Overlapping pair projectors on a graph of eight sites and eight bonds

Each site has d states, and Pᵢⱼ projects two sites on the pair state (i,j) = Σₖ|kk⟩/√d. Enclose the lowest eigenvalue E₀ of
  (a) H = −P₁₂ − P₁₃ − 2P₂₄ − 2P₃₅ − 2P₄₆ − 2P₅₆ − P₆₇ − P₆₈, with d = 5
  (b) H = −2P₁₂ − 2P₁₃ − 2P₂₄ − 2P₃₅ − P₄₆ − P₅₆ − P₆₇ − P₆₈, with d = 3
  (c) H = −3P₁₂ − 3P₁₃ − 3P₂₄ − 3P₃₅ − 2P₄₆ − 2P₅₆ − 2P₆₇ − 2P₆₈, with d = 3
  (d) H = −3P₁₂ − 3P₁₃ − 4P₂₄ − 4P₃₅ − 4P₄₆ − 4P₅₆ − 3P₆₇ − 3P₆₈, with d = 4

Bounds, including intermediate ones, are rounded outwards (lower ones down, upper ones up). Percentages come from the rounded numbers as printed.

(a) Giving each term its own lowest eigenvalue, E₀ ≥ −12. Two projectors that share a site obey PP′P = P/d², so their ranges overlap by 1/d. Divide each bond's coupling into weights w for its two ends. Around one site, Σ wP is then at most the top eigenvalue of the Gram matrix with diagonal w and other entries √(ww′)/d. That matrix is diagonal plus rank one, so a number λ, no less than any w, is at least that eigenvalue if Σ w/(dλ − (d − 1)w) ≤ 1. Split −H into the left sides of
  P₁₂ + P₂₄ ≤ 1.2, as 1/2 + 1/2 = 1
  P₁₃ + P₃₅ ≤ 1.2, as 1/2 + 1/2 = 1
  P₂₄ + P₄₆ ≤ 1.2, as 1/2 + 1/2 = 1
  P₃₅ + P₅₆ ≤ 1.2, as 1/2 + 1/2 = 1
  P₄₆ + P₅₆ + P₆₇ + P₆₈ ≤ 1.6, as 1/4 + 1/4 + 1/4 + 1/4 = 1
So E₀ ≥ −32/5 = −6.4.

For an upper bound, take 2a + 2b + c with a = (1,2)(3,5)(4,6)(7,8), b = (1,3)(2,4)(5,6)(7,8), c = (1,6)(2,4)(3,5)(7,8). Two such products, drawn together, form loops, and overlap by d^(loops − pairs). Pᵢⱼ multiplies that by 1 if i and j are an odd number of steps apart on a loop, by 1/d if an even number, and by 1/d² if on different loops. So
  ⟨a|H|a⟩ = −(5 + 7/25) = −132/25
  ⟨a|b⟩ = 1/25, ⟨a|H|b⟩ = −(1/25)(10 + 2/25) = −252/625
  ⟨a|c⟩ = 1/5, ⟨a|H|c⟩ = −(1/5)(7 + 5/25) = −36/25
  ⟨b|H|b⟩ = −(5 + 7/25) = −132/25
  ⟨b|c⟩ = 1/5, ⟨b|H|c⟩ = −(1/5)(7 + 5/25) = −36/25
  ⟨c|H|c⟩ = −(4 + 8/25) = −108/25
and ⟨H⟩ = [4·(−132/25) + 8·(−252/625) + 4·(−36/25) + 4·(−132/25) + 4·(−36/25) − 108/25]/[4 + 8·(1/25) + 4·(1/5) + 4 + 4·(1/5) + 1] ≤ −5.6140.

Hence −6.4 ≤ E₀ ≤ −5.6140, a gap of 15% of the trial energy's depth below the spectrum's mean (at −12/25).

(b) Term by term, E₀ ≥ −12. Split −H into the left sides of
  2P₁₂ + 2P₂₄ ≤ 8/3, as 2/4 + 2/4 = 1
  2P₁₃ + 2P₃₅ ≤ 8/3, as 2/4 + 2/4 = 1
  P₄₆ + P₅₆ + P₆₇ + P₆₈ ≤ 2, as 1/4 + 1/4 + 1/4 + 1/4 = 1
So E₀ ≥ −22/3 ≥ −7.3334.

For an upper bound, take 2a + 2b + c with a = (1,2)(3,5)(4,6)(7,8), b = (1,3)(2,4)(5,6)(7,8), c = (1,6)(2,4)(3,5)(7,8). So
  ⟨a|H|a⟩ = −(5 + 7/9) = −52/9
  ⟨a|b⟩ = 1/9, ⟨a|H|b⟩ = −(1/9)(10 + 2/9) = −92/81
  ⟨a|c⟩ = 1/3, ⟨a|H|c⟩ = −(1/3)(7 + 5/9) = −68/27
  ⟨b|H|b⟩ = −(5 + 7/9) = −52/9
  ⟨b|c⟩ = 1/3, ⟨b|H|c⟩ = −(1/3)(7 + 5/9) = −68/27
  ⟨c|H|c⟩ = −(4 + 8/9) = −44/9
and ⟨H⟩ = [4·(−52/9) + 8·(−92/81) + 4·(−68/27) + 4·(−52/9) + 4·(−68/27) − 44/9]/[4 + 8·(1/9) + 4·(1/3) + 4 + 4·(1/3) + 1] = −6508/1017 ≤ −6.3992.

Hence −7.3334 ≤ E₀ ≤ −6.3992, a gap of 18% of the trial energy's depth below the spectrum's mean (at −4/3). Numerically (uncertified) E₀ ≈ −6.9737, so the upper bound has 61% of the slack.

(c) Term by term, E₀ ≥ −20. Split −H into the left sides of
  3P₁₂ + 3P₂₄ ≤ 4, as 3/6 + 3/6 = 1
  3P₁₃ + 3P₃₅ ≤ 4, as 3/6 + 3/6 = 1
  2P₄₆ + 2P₅₆ + 2P₆₇ + 2P₆₈ ≤ 4, as 2/8 + 2/8 + 2/8 + 2/8 = 1
So E₀ ≥ −12.

For an upper bound, take a + b + c with a = (1,2)(3,5)(4,6)(7,8), b = (1,3)(2,4)(5,6)(7,8), c = (1,7)(2,4)(3,5)(6,8). So
  ⟨a|H|a⟩ = −(8 + 12/9) = −28/3
  ⟨a|b⟩ = 1/9, ⟨a|H|b⟩ = −(1/9)(16 + 4/9) = −148/81
  ⟨a|c⟩ = 1/9, ⟨a|H|c⟩ = −(1/9)(13 + 2/3 + 5/9) = −128/81
  ⟨b|H|b⟩ = −(8 + 12/9) = −28/3
  ⟨b|c⟩ = 1/9, ⟨b|H|c⟩ = −(1/9)(13 + 2/3 + 5/9) = −128/81
  ⟨c|H|c⟩ = −(8 + 12/9) = −28/3
and ⟨H⟩ = [−28/3 + 2·(−148/81) + 2·(−128/81) − 28/3 + 2·(−128/81) − 28/3]/[1 + 2·(1/9) + 2·(1/9) + 1 + 2·(1/9) + 1] = −3076/297 ≤ −10.3569.

Hence −12 ≤ E₀ ≤ −10.3569, a gap of 20% of the trial energy's depth below the spectrum's mean (at −20/9). Numerically E₀ ≈ −11.3874, so the upper bound has 63% of the slack.

(d) Term by term, E₀ ≥ −28. Split −H into the left sides of
  3P₁₂ + (7/2)P₂₄ ≤ 4.1, as 3/7.4 + 3.5/5.9 ≤ 0.9987
  3P₁₃ + (7/2)P₃₅ ≤ 4.1, as 3/7.4 + 3.5/5.9 ≤ 0.9987
  (1/2)P₂₄ + (1/2)P₄₆ ≤ 0.625, as 0.5/1 + 0.5/1 = 1
  (1/2)P₃₅ + (1/2)P₅₆ ≤ 0.625, as 0.5/1 + 0.5/1 = 1
  (7/2)P₄₆ + (7/2)P₅₆ + 3P₆₇ + 3P₆₈ ≤ 5.72, as 3.5/12.38 + 3.5/12.38 + 3/13.88 + 3/13.88 ≤ 0.9978
So E₀ ≥ −15.17.

For an upper bound, take a + b + c with a = (1,2)(3,5)(4,6)(7,8), b = (1,3)(2,4)(5,6)(7,8), c = (1,7)(2,4)(3,5)(6,8). So
  ⟨a|H|a⟩ = −(11 + 17/16) = −193/16
  ⟨a|b⟩ = 1/16, ⟨a|H|b⟩ = −(1/16)(22 + 6/16) = −179/128
  ⟨a|c⟩ = 1/16, ⟨a|H|c⟩ = −(1/16)(18 + 3/4 + 7/16) = −307/256
  ⟨b|H|b⟩ = −(11 + 17/16) = −193/16
  ⟨b|c⟩ = 1/16, ⟨b|H|c⟩ = −(1/16)(18 + 3/4 + 7/16) = −307/256
  ⟨c|H|c⟩ = −(11 + 17/16) = −193/16
and ⟨H⟩ = [−193/16 + 2·(−179/128) + 2·(−307/256) − 193/16 + 2·(−307/256) − 193/16]/[1 + 2·(1/16) + 2·(1/16) + 1 + 2·(1/16) + 1] = −467/36 ≤ −12.9722.

Hence −15.17 ≤ E₀ ≤ −12.9722, a gap of 20% of the trial energy's depth below the spectrum's mean (at −7/4).